Spin- and valley-polarized electrons in graphene's n = 2 Landau level at ν = 1/4 with Rytova–Keldysh repulsion: bounds in the thermodynamic limit

Spin- and valley-polarized electrons are restricted to graphene's n = 2 Landau level of the infinite plane, at filling ν = 1/4. In units of the magnetic length ℓ and e²/ℓ, the potential's Fourier transform is 2πf(q)/q with f = 1/(1 + 2 q), the level's form factor is F(q) exp(−q²/4) with F = 1 − (3/4) q² + (1/16) q⁴, and a uniform background cancels the q = 0 term. Bound e, the least energy per particle of a translation-invariant state.

Bounds are rounded outwards (lower ones down, upper ones up). Gaps come from the printed numbers.

A full level has the exchange energy −X, with X = ½∫ f F² exp(−q²/2) dq ≈ 0.19644 (rounded up), and uniform Hartree–Fock has e₀ = −νX ≈ −0.0491. Fourier components b_G of the local filling add Σ b_G² U(G)/(2ν), where U is the direct minus the exchange potential. These periodic states (the crystals are triangular), averaged over translations, bound e from above. Each shows its first shells with |b_G| > 0.002, with U at the unrounded G, and r collects the other shells and the rounding.
Stripes of wave number 1.1, G ≈ 1.10, 2.20, 3.30: e₀ + 2·[2·0.225²·(−0.350) + 2·0.159²·(−0.299) + 2·0.075²·(−0.270) + r] ≤ −0.160, with r ≈ −0.002.
Electron crystal, G ≈ 1.35, 2.33, 2.69: e₀ + 2·[6·0.159²·(−0.341) + 6·0.064²·(−0.297) + 6·0.041²·(−0.291) + r] ≤ −0.1736, with r ≈ −0.0003.
Two-electron bubbles, G ≈ 0.95, 1.65, 1.90: e₀ + 2·[6·0.154²·(−0.331) + 6·0.041²·(−0.317) + 6·0.009²·(−0.305) + r] ≤ −0.169, with r ≈ −0.01.
Three-electron bubbles, G ≈ 0.78, 1.35, 1.56: e₀ + 2·[6·0.153²·(−0.250) + 6·0.037²·(−0.341) + 6·0.005²·(−0.324) + r] ≤ −0.145, with r ≈ −0.01.

The pair projector on relative angular momentum m has the Fourier transform 4π L_m(q²) exp(−q²/2), with Laguerre's L_m. A positive-definite interaction costs at least its Hartree energy less its self-energy, which for that projector is ν − (−1)^m per particle. Pairs with even m don't occur, so their energies can be changed freely, and the others can be lowered. So add any pair energies w_m with w_m ≤ 0 for odd m and P(q) = f F² + 2q Σ w_m L_m(q²) ≥ 0 for q ≥ 0. Then e ≥ −X − (3/4) Σ_even w_m + (5/4) Σ_odd w_m.
With w₀, …, w₄ = −0.006, 0, −0.004, −0.004, 0, Σ w_m L_m(x) = −0.014 + 0.02 x − 0.016 x²/2! + 0.004 x³/3!, at x = q². An exact root count shows P ≥ 0, with local minima of 0.00064 at q ≈ 1.23 and 0.0082 at q ≈ 2.79. So e ≥ −0.19644 + (−3/4)·(−0.01) + (5/4)·(−0.004) ≥ −0.1940.
With w₀, …, w₆ = −0.013, 0, −0.008, −0.008, −0.004, −0.001, 0, Σ w_m L_m(x) = −0.034 + 0.061 x − 0.066 x²/2! + 0.034 x³/3! − 0.009 x⁴/4! + 0.001 x⁵/5!, at x = q². An exact root count shows P ≥ 0, with local minima of 0.00020 at q ≈ 1.29 and 0.0034 at q ≈ 2.51. So e ≥ −0.19644 + (−3/4)·(−0.025) + (5/4)·(−0.009) ≥ −0.1890.

The table gives the best such bound, with w_m to six places, as more m are used, so its rows are separate certificates that can beat the more coarsely rounded working above. It also describes the dual optimum (uncertified): the rings where P = 0, which carry all its structure factor, and its pairs per particle in each channel, which would be 1/2 without correlations.
m ≤ | e ≥ | gap | first rings, q | pairs, m = 1, 3, … | time
0 | −0.1965 | 18% | – | – | 50 ms
2 | −0.1965 | 18% | – | – | 0.1 s
4 | −0.1937 | 16% | 1.24, 2.77 | 0.31, 0 | 0.2 s
6 | −0.1884 | 12% | 1.29, 2.48, 3.82 | 0.09, 0, 0 | 0.3 s
8 | −0.1881 | 12% | 1.32, 2.48, 3.60 | 0.05, 0, 0, 2.49 | 0.4 s
12 | −0.1881 | 12% | 1.32, 2.47, 3.52 | 0.05, 0, 0, 2.55 | 0.3 s
20 | −0.1880 | 12% | 1.31, 2.34, 2.70 | 0.05, 0, 0, 2.74 | 0.5 s
32 | −0.1880 | 12% | 1.31, 2.33, 2.69 | 0.06, 0, 0, 2.70 | 1 s
So −0.1880 ≤ e ≤ −0.1736, with the lower bound from the row m ≤ 20, whose own certificate isn't printed. Gaps are shares of e₀ − (−0.1736) = 0.1245, and include the trial state's error.

Other fillings, with m ≤ 20:
ν | e ≥ | e ≤ | best state tried
1/6 | −0.1807 | −0.1714 | electron crystal
1/3 | −0.1911 | −0.1770 | two-electron bubbles
2/5 | −0.1928 | −0.1785 | two-electron bubbles
1/2 | −0.1953 | −0.1794 | three-electron bubbles